The Neumann gap of a nonomino

· · A B
C D E ·
F G · ·
H I · ·

With ∂ψ/∂n = 0 on the boundary of these 9 unit squares, the continuum −∇² has λ₁ = 0. Bound λ₂. Refine the bounds with high-order elements.

Bounds are rounded outwards (lower ones down, upper ones up). Widths come from the printed bounds.

Let m be the mean of ψ on a square. Over adjacent pairs, Σ(m − m′)² ≤ ∫|∇ψ|², and the variance within the squares is at most ∫|∇ψ|²/π². Adding the variances between and within them gives 1/λ₂ ≤ 1/a + 1/π², where a is the gap of the squares' graph Laplacian.

Dropping FG and HI leaves a tree. Join every pair of squares by its path. By Cauchy–Schwarz, 9/a is at most the largest total length of the paths through one link.

link | smaller side | sizes | each side's summed distances to it | total length
CD | CFH | 3, 6 | 3, 9 | 3×6 + 6×3 + 3×9 = 63
DE | ABE | 3, 6 | 3, 9 | 3×6 + 6×3 + 3×9 = 63
AE | AB | 2, 7 | 1, 15 | 2×7 + 7×1 + 2×15 = 51
CF | FH | 2, 7 | 1, 15 | 2×7 + 7×1 + 2×15 = 51
DG | GI | 2, 7 | 1, 12 | 2×7 + 7×1 + 2×12 = 45
AB | B | 1, 8 | 0, 22 | 8 + 22 = 30
FH | H | 1, 8 | 0, 22 | 8 + 22 = 30
GI | I | 1, 8 | 0, 19 | 8 + 19 = 27

So a ≥ 1/7 and λ₂ ≥ 0.140. The full Laplacian has the diagonal (2, 1, 2, 3, 2, 3, 3, 2, 2). With 0.221 taken off it, the pivots are 1.78, 0.217, 1.78, 2.22, −0.691, 2.17, 2.08, 1.20, 0.0082. Only E's is negative, so a > 0.221 and λ₂ ≥ 0.216. From above, try a bilinear ψ with these corner values:

  ·   ·  15  17  18
 −6  −3   8  14  19
 −7  −5   1   9   ·
−10  −9  −9   ·   ·
−11 −11 −11   ·   ·

Summed from A to I, ∫|∇ψ|² = (262 + 76 + 52 + 580 + 514 + 88 + 384 + 16 + 24)/6 = 998/3, ∫ψ² = (6688 + 10438 + 1018 + 286 + 2560 + 2206 + 1272 + 3790 + 3612)/36 = 15935/18 and ∫ψ = 0. Without its mean, ψ gives λ₂ ≤ 0.376. On triangles of diameter h, Crouzeix–Raviart elements with Liu's correction, and conforming linear ones, give these lower and upper bounds:

h | edges | lower | upper | width/upper | time
1 | 62 | 0.269 | 0.379 | 29% | 9 ms
1/2 | 232 | 0.294 | 0.337 | 13% | 20 ms
1/4 | 896 | 0.305 | 0.322 | 5.3% | 30 ms
1/8 | 3520 | 0.3100 | 0.3165 | 2.1% | 0.2 s (also bounding λ₃ to λ₆)

The finest mesh also proves λ₃ ≥ ρ = 1.21. For a normalized trial state u of energy Λ < ρ and a field σ with div σ = −Λu and σ·n = 0 on the walls, let η² = ∫|σ − ∇u|². Lehmann–Goerisch gives 1/λ₂ ≤ 1/Λ + ρη²/(Λ²(ρ − Λ)).

degree | triangles | η² | lower | upper Λ | width/upper | time
2 | 36 | 0.0121 | 0.305 | 0.3216 | 5.2% | 10 ms
3 | 108, graded | 0.00016 | 0.31300 | 0.313221 | 0.071% | 30 ms
4 | 180, graded | 4.25×10⁻⁶ | 0.3131033 | 0.3131091 | 0.0019% | 50 ms